Is there a gap in a weighted Fredkin chain?

Each site of an infinite chain has the states |u⟩, |d⟩, and H = Σhᵢ, where hᵢ acts on 3 consecutive sites as P₁ + P₂, with orthogonal projectors on
P₁: 2|udu⟩ − 3|uud⟩
P₂: 2|dud⟩ − 3|udd⟩
Bound Δ, the infimum of the positive spectrum over all finite defects and domain walls between zero-energy states.

All bounds are rounded outwards (lower ones down, upper ones up). The percentage width comes from the printed bounds, as does the percentage after “at least”, which is rounded down.

The moves conserve the count N(d). Up to period 3, the repeating patterns on which no term acts are u and d.

Upper bounds. H maps a finite defect in such patterns only to other shapes and positions of it, and any positive level among these is at least Δ (z is the Bloch phase per step, tried at ±1). A search of hundreds of defects for low levels gave this example:
- …uuu d uuu… only hops, in steps of 1. On it 13H = 13 − 6z − 6z⁻¹. At z = 1 this is 1/13.

On 4 sites, h₁+h₂ splits the strings on which it acts into connected classes:
uuud uudu uduu (and 1 more with this spectrum): [[9,−6,0], [−6,13,−6], [0,−6,4]]/13, eigenvalues 0, 7/13, 19/13
uudd udud: [[18,−12], [−12,8]]/13, eigenvalues 0, 2
uddu duud dudu: [[9,0,−6], [0,9,−6], [−6,−6,8]]/13, eigenvalues 0, 9/13, 17/13

On 5 sites, h₁+h₂+h₃ has these classes:
uuuud uuudu uuduu uduuu (and 1 more with this spectrum): [[9,−6,0,0], [−6,13,−6,0], [0,−6,13,−6], [0,0,−6,4]]/13, characteristic polynomial x(x − 1)(169x² − 338x + 97), eigenvalues 0, (13 − 6√2)/13, 1, (13 + 6√2)/13
uuudd uudud uuddu uduud ududu (and 1 more with this spectrum): [[18,−12,0,0,0], [−12,17,0,−6,0], [0,0,18,0,−12], [0,−6,0,13,−6], [0,0,−12,−6,12]]/13, eigenvalues 0, 0.347, 1.13, 2.15, 2.38
udduu duuud duudu duduu (and 1 more with this spectrum): [[9,0,0,−6], [0,9,−6,0], [0,−6,13,−6], [−6,0,−6,8]]/13, characteristic polynomial x(x − 1)(13x² − 26x + 9), eigenvalues 0, (13 − 2√13)/13, 1, (13 + 2√13)/13

Lower bounds. Let εₘ be the least nonzero level of m consecutive terms with open ends. Terms more than 2 apart commute, so their products are ≥ 0, and ‖h‖ ≤ 1. Squaring the block and adding its translates, as Knabe did, then gives Δ ≥ (mεₘ − 2²)/(m − 2), which no length below makes positive. More flexibly, a semidefinite program makes Σᵢⱼhᵢhⱼ/(m − |i − j|) − γΣhᵢ/m + Y⊗1 − 1⊗Y ≥ 0 on the block, where Y acts on the excited states of m − 1 terms, within each class of strings that they connect. Over all translates Y cancels and only distant products are missing, so H² ≥ γH and Δ ≥ γ.
m | largest matrix | εₘ ≥ | in the class of | unknowns in Y | γ | seconds
3 | 5 | 0.3468 | uuudd | 10 | fails (≈ −0.43) | 0.02
4 | 9 | 0.2490 | uuuudd | 44 | fails (≈ −0.038) | 0.03
5 | 14 | 0.1829 | uuuuddd | 168 | fails (≈ −0.0048) | 0.05
6 | 28 | 0.1545 | uuuuuddd | 636 | 0.0228 | 0.3
7 | 48 | 0.1241 | uuuuudddd | 2322 | 0.0315 | 4
8 | 90 | 0.1134 | uuuuuudddd | 8564 | 0.0352 | 99
9 | 165 | 0.0962 | uuuuuuddddd | – | not run | 0.2

What mattered at m = 6. Each version of that inequality is limited by a worst block state (uncertified), whose products at distance 0, 1, … add up to about the best γ, in units of its energy. With Y = 0 it has 12, 12, 26, 26, 12, 12% of its energy on successive terms (averaged over degenerate states), whereas Y forces equal shares.
version | % of its energy in the leading parts of h | products by distance | γ
Y = 0 | P₁: 50, P₂: 50 | 1.000, −0.327, −0.877, 0.020, 0.019, 0.0004 | none
no products beyond distance 2 | P₁: 50, P₂: 50 | 1.000, −0.250, −0.872 | none
full | P₁: 50, P₂: 50 | 1.0000, −0.2604, −0.7644, 0.0371, 0.0098, 0.0007 | 0.0228

So 0.0352 ≤ Δ ≤ 1/13, a width of 54% of the upper bound. The level ε₉ exceeds Δ by at least 25%.